The 5dδ level of He⁺ beside an antiproton at R = 12 bohr

An electron in ℝ³ has H = −½Δ − 2/r_A + 1/r_B in atomic units, with A and B fixed 12 apart. In ξ = (r_A+r_B)/12 and η = (r_B−r_A)/12, 5dδ has axial angular momentum m = 2, 2 nodes in ξ and no node in η. We enclose the 5dδ eigenvalue E.

Bounds are rounded outwards (lower ones down, upper ones up). Gaps and percentages come from the printed numbers, unless stated otherwise.

At R = 0 the level is the 5d state of charge 1, at −1/50. At large R, 5dδ becomes A's n = 5 parabolic state with n₁ = 2, n₂ = 0, at −2/25.

With E = −(1/72)p², 2r_Ar_B(H−E) splits into
X = −∂(ξ²−1)∂ + 4/(ξ²−1) + p²(ξ²−1) − 12ξ on ξ > 1 and Y = −∂(1−η²)∂ + 4/(1−η²) + p²(1−η²) − 36η on |η| < 1.
Let α be X's third eigenvalue, and β Y's lowest. Both grow with p, and they cancel at the p of 5dδ. So any p and λ with α ≥ λ ≥ −β prove E ≥ −(1/72)p², and the reverse inequalities prove the reverse.

For a lower bound take p = 1.65 and λ = 9, and put ν = 12/2p = 40/11 and x = 3.3(ξ−1). Expand in Laguerre functions, f = x e^(−x/2) Σ cₖLₖ⁽²⁾(x), whose squared norms go as the binomials C(k+2,2). X is the diagonal 6.6(k+3/2) − ν(ν−1) − 12, plus D†D with D = x d/dx + x/2 − 29/11, minus 6.6/(x+6.6). D†D is a sum of squares that link neighbouring k. The last term is −1 plus more squares, since f²x/(x+6.6) is the minimum of (f−d)² + xd²/6.6 over a second series d with coefficients dₖ. Dropping the squares that reach k ≥ 4 can only lower X − 9. It leaves a diagonal tail ≥ 4.71 and this form, exact in the proof and rounded here:
−21.69c₀² − 45.26c₁² − 50.92c₂² − 18.87c₃² + (1.636c₀ + 3c₁)² + 3(0.6364c₁ + 4c₂)² + 6(−0.3636c₂ + 5c₃)² + (c₀ − d₀)² + 3(c₁ − d₁)² + 6(c₂ − d₂)² + 10(c₃ − d₃)² + 0.4545(d₀ − d₁)² + 1.818(d₁ − d₂)² + 4.545(d₂ − d₃)².
Gaussian elimination, here and below on the exact form, gives the pivots 1.45 (d₀), −18.7 (c₀), 5.14 (d₁), −32.6 (c₁), 11.8 (d₂), 2.33 (c₂), 10.3 (d₃), 45.9 (c₃). Each negative one counts an eigenvalue under λ, and with 2 negative pivots, α ≥ 9.

On series Σ (2l+1)uₗPₗ⁽²⁾(η) of associated Legendre functions, Y + 9 has the form Σ C(l+2,4)[(2l+1)(l²+l−27)uₗ² + 36(l+3)(uₗ−uₗ₊₁)² + 2.7225(l+3)(l+4)(uₗ−uₗ₊₂)²/(2l+3)]. Dropping the squares that reach l ≥ 8 leaves a tail ≥ 45 and this symmetric 6×6 band matrix:
l | diagonal | to l+1 | to l+2 | pivot
2 | 86.67 | −180 | −11.67 | 86.7
3 | 798.5 | −1080 | −63.53 | 425
4 | 4135 | −3780 | −207.9 | 1262
5 | 15606 | −10080 | −527.7 | 3262
6 | 46618 | −22680 | – | 11290
7 | 78018 | – | – | 25133
With no negative pivot, β ≥ −9 and E ≥ −(1/72)(1.65)² ≥ −0.03782.

For an upper bound keep every square, but set the coefficients with k ≥ 4 or l ≥ 8 to zero, which can only raise α and β. At p = 1.635, λ = 8.9 and ν = 400/109, X − 8.9 gives
−21.89c₀² − 46.04c₁² − 52.84c₂² − 22.67c₃² + (1.670c₀ + 3c₁)² + 3(0.6697c₁ + 4c₂)² + 6(−0.3303c₂ + 5c₃)² + 10(−1.330c₃)² + (c₀ − d₀)² + 3(c₁ − d₁)² + 6(c₂ − d₂)² + 10(c₃ − d₃)² + 0.4587(d₀ − d₁)² + 1.835(d₁ − d₂)² + 4.587(d₂ − d₃)² + 9.174d₃²,
with pivots 1.46 (d₀), −18.8 (c₀), 5.15 (d₁), −33.2 (c₁), 11.8 (d₂), 0.431 (c₂), 8.23 (d₃), −601 (c₃), so α < 8.9. Y + 8.9 gives Σ C(l+2,4)[(2l+1)(l²+l−27.1)uₗ² + 36(l+3)(uₗ−uₗ₊₁)² + 2.673225(l+3)(l+4)(uₗ−uₗ₊₂)²/(2l+3)], which is about −122392 at (u₂, u₃, u₄, u₅, u₆, u₇) = (500, 234, 88, 27, 7, 1). So β < −8.9 and E < −0.03712.

Keeping N Laguerre and L Legendre terms, and tuning p, gives these bounds on E. The spreads are the distances between the two bounds on α, and on β, at the true p.
N | L | α spread | β spread | lower | upper | gap/(−E) | time
0 | 0 | – | – | −0.142 | none | – | 6 ms
4 | 2 | 0.08 | 22 | −0.0782 | −0.0285 | 133% | 8 ms
4 | 4 | 0.08 | 4 | −0.0443 | −0.0367 | 20% | 7 ms
4 | 6 | 0.08 | 0.04 | −0.03756 | −0.03735 | 0.56% | 7 ms
5 | 8 | 0.01 | 0.0001 | −0.037419 | −0.037397 | 0.059% | 8 ms
6 | 8 | 0.002 | 0.0001 | −0.0374068 | −0.0374028 | 0.011% | 8 ms
8 | 8 | 9×10⁻⁵ | 0.0001 | −0.03740440 | −0.03740404 | 0.00096% | 9 ms
10 | 10 | 5×10⁻⁶ | 1×10⁻⁷ | −0.0374041106 | −0.0374041026 | 2.1×10⁻⁵% | 10 ms
13 | 10 | 8×10⁻⁸ | 1×10⁻⁷ | −0.03740410571 | −0.03740410537 | 9.1×10⁻⁷% | 10 ms
The first row, with no squares, solves 14p + 6/p − 36/p² = 43. With long cuts but one whole group of squares omitted, the bound is −0.0784 without 36(1−η) (110% too low), −0.0529 without D†D (41% too low), −0.0401 without p²(1−η²) (7.2% too low) and −0.03801 without the differences of the dₖ (1.6% too low).

Uncertified, the eigenfunctions of X and Y for 5dδ have ⟨ξ⟩ = 2.606, ⟨ξ²⟩ = 8.797, ⟨η⟩ = 0.664 and ⟨η²⟩ = 0.474. So ⟨1/r_A⟩ = (1/6)(2.606 + 0.664)/(8.797 − 0.474) = 0.0655, ⟨1/r_B⟩ = (1/6)(2.606 − 0.664)/(8.797 − 0.474) = 0.0389. Their unrounded values give ⟨−½Δ⟩ = 0.0546 and, by the virial theorem, dE/dR = −0.0014.

Changing the number of η nodes from 0, cuts that reach a gap of 0.01% before rounding give:
level | ξ, η nodes | p | N | L | E
5dδ | 2, 0 | 1.6 | 7 | 8 | [−0.037405, −0.037403]
6fδ | 2, 1 | 1.2 | 5 | 9 | [−0.018705, −0.018704]
7gδ | 2, 2 | 0.88 | 9 | 9 | [−0.010750, −0.010748]
8hδ | 2, 3 | 0.74 | 12 | 10 | [−0.0075981, −0.0075979]
9iδ | 2, 4 | 0.66 | 15 | 10 | [−0.0059638, −0.0059633]